How much frustration a ferromagnet on a modulated face-centred cubic lattice survives, J = (−0.25, −1, J₃, −0.5)

Spins 1/2 sit on an infinite face-centred cubic lattice with a periodic pattern of couplings. Its 3D cell has four sites (A1 to A4), and A3(0,1,−1) is A3 shifted by (0,1,−1) cells. Each cell's 24 bonds form four symmetry classes:
class 1, J₁ = −0.25: A1–A4, A2–A3(0,1,−1) (making dimers)
class 2, J₂ = −1: A1–A2, A1–A2(1,0,0), A1–A2(0,0,1), A1–A2(1,0,1), A1–A3, A1–A3(1,0,0), A1–A3(0,1,0), A1–A3(1,1,0), A2–A4, A2–A4(−1,0,0), A2–A4(0,1,0), A2–A4(−1,1,0), A3–A4, A3–A4(−1,0,0), A3–A4(0,0,1), A3–A4(−1,0,1) (making a connected net)
class 3, J₃ > 0: A1–A4(0,1,0), A1–A4(0,0,1), A2–A3(0,1,0), A2–A3(0,0,−1) (making chains)
class 4, J₄ = −0.5: A1–A4(0,1,1), A2–A3 (making dimers)
H = Σ J Sᵢ·Sⱼ counts each bond once, with ħ = 1. Bound J₃*, the largest J₃ at which the fully polarized state is a ground state.

Bounds are rounded outwards (lower ones down, upper ones up), and a tiny safety margin can shift even round values. Gaps and percentages come from the printed bounds.

Let p₁, p₂, p₃, p₄ average the singlet projector Π = 1/4 − S·S by class. A cell's energy exceeds the polarized state's by 0.5 p₁ + 16p₂ − 4J₃p₃ + p₄. Three spins obey aΠ₁₂ + bΠ₂₃ ≥ Π₁₃/(1/a + 1/b) for a, b > 0, like conductances in series. The path A1–A3(1,1,0)–A4(0,1,0) spans a class-3 bond. Sharing each ferromagnetic coupling among that path's symmetry copies gives 2 to each of its two class-2 bonds. So J₃* ≥ 1/(2 × 1/2) = 1.

To test a magnon, tilt the spins by small angles proportional to u = 1, 0, 0, 1 on A1, A2, A3, A4, changing sign with each step along the second or third axis. A bond's Π is then proportional to (Δu)², and by class Σ(Δu)² is 0, 16 × 1² = 16, 2 × 2² = 8 and 0. So J₃* ≤ 16/8 = 2.

Each of these optimized states lies below the polarized one for J₃ over its entry, by interval arithmetic.
state | J₃* ≤
two magnons over 3000 nearby relative positions, with Bloch phases (0°, 0°, 0°) per cell | 1.905
three magnons over 9000 nearby relative positions, with Bloch phases (0°, 180°, 180°) per cell | 1.921
four magnons over 12000 nearby relative positions, with Bloch phases (0°, 180°, 180°) per cell | 1.977
eight unentangled spins, repeated by (1,0,0) (0,1,1) (0,1,−1), with p₃ = 0.50 | 2.001
two 12-site clusters, repeated by (1,1,−1) (1,0,2) (1,−1,−1), with p₃ = 0.66 | 1.598
one 16-site cluster joined by four 4-site gates, repeated by (1,0,1) (1,0,−1) (0,2,0), with p₃ = 0.68 | 1.540

Spread the coefficients of 0.5 p₁ + 16p₂ − 4J₃p₃ + p₄ over a cluster to make an operator W, perhaps with added terms whose weights cancel over equivalent places. If W ≥ 0, then summing its symmetry copies shows that no state lies below the polarized one, so J₃* ≥ J₃. Here are six of 50 clusters tried with tuned weights, each the best trade-off of bound and simplicity in its size range, except III, picked as a weaker contrast:
I, a triangle with four of its 22 neighbours: A1, A2, A4, A1(0,0,−1), A4(0,1,0), A3(0,1,0), A3(0,0,−1)
II, a triangle with five of its 22 neighbours: A1, A2, A4, A3, A1(0,0,−1), A4(0,1,0), A3(0,1,0), A3(0,0,−1)
III, a class-4 bond with eight of its 18 neighbours: A1, A4(0,1,1), A2(0,0,1), A3(0,1,0), A2(1,0,1), A3(1,1,0), A1(0,1,0), A1(0,0,1), A4(0,1,0), A4(0,0,1)
IV, A1 with ten of its twelve neighbours: A1, A4(0,1,0), A4(0,0,1), A2, A3, A2(1,0,0), A3(1,0,0), A2(0,0,1), A3(0,1,0), A2(1,0,1), A3(1,1,0)
V, A1 with ten of its twelve neighbours and two further sites: A1, A4(0,1,0), A4(0,0,1), A1(0,−1,0), A1(0,0,−1), A2, A3, A2(1,0,0), A3(1,0,0), A2(0,0,1), A3(0,1,0), A2(1,0,1), A3(1,1,0)
VI, A1 with its twelve neighbours and two further sites: A1, A4, A4(0,1,1), A4(0,1,0), A4(0,0,1), A2, A3, A2(1,0,0), A3(1,0,0), A1(0,−1,0), A1(0,0,−1), A2(0,0,1), A3(0,1,0), A2(1,0,1), A3(1,1,0)
The table has the best J₃ at which a search by Newton's method certified each, to 0.001, with the number of free weights in brackets.
cluster | sites | equal weights | tuned weights | added pair terms | added four-site terms | gap relative to 1.540 | seconds
I | 7 | 1.207 | 1.230 (4) | none free | 1.230 (5) | 20% | 0.2
II | 8 | 1.043 | 1.233 (6) | 1.259 (8) | 1.283 (21) | 17% | 0.7
III | 10 | 0.999 | 0.999 (2) | none free | none free | 35% | 1
IV | 11 | 1.160 | 1.259 (4) | 1.259 (5) | 1.262 (14) | 18% | 2
V | 13 | 1.028 | 1.271 (6) | 1.276 (11) | not run | 17% | 6
VI | 15 | 1.066 | 1.275 (11) | 1.308 (20) | not run | 15% | 39

At J₃ = 1.27, number the sites of V from 1 to 13 and share out these weights evenly:
Π, class 1, total 0.5: 0.5 over 10–11, 12–13
Π, class 2, total 16: 5.31 over 1–6, 1–7, 1–8, 1–9; 5.32 over 1–10, 1–11, 1–12, 1–13; 2.65 over 2–6, 2–8, 3–7, 3–9; 2.69 over 2–11, 2–13, 3–10, 3–12; 0.03 over 4–7, 4–9, 5–6, 5–8
Π, class 3, total −5.08: −3.56 over 1–2, 1–3; −1.52 over 6–11, 7–10, 8–13, 9–12
Π, class 4, total 1: 0.46 over 2–5, 3–4; 0.54 over 6–7, 8–9
Interval Cholesky factorization proves W ≥ 0.0024 outside the polarized multiplet, where it vanishes, so J₃* ≥ 1.27. The table's 1.271 comes from a separate certificate at that J₃, with the weights tuned to seven decimals.

The best lower bound is the table's entry for VI with added pair terms, whose certificate isn't printed. So 1.308 ≤ J₃* ≤ 1.540. Cluster VI closes 57% of the distance from 1 to 1.540. The softest single magnon found would put the threshold at 2.000, which the state of one 16-site cluster joined by four 4-site gates proves too high by at least 0.460.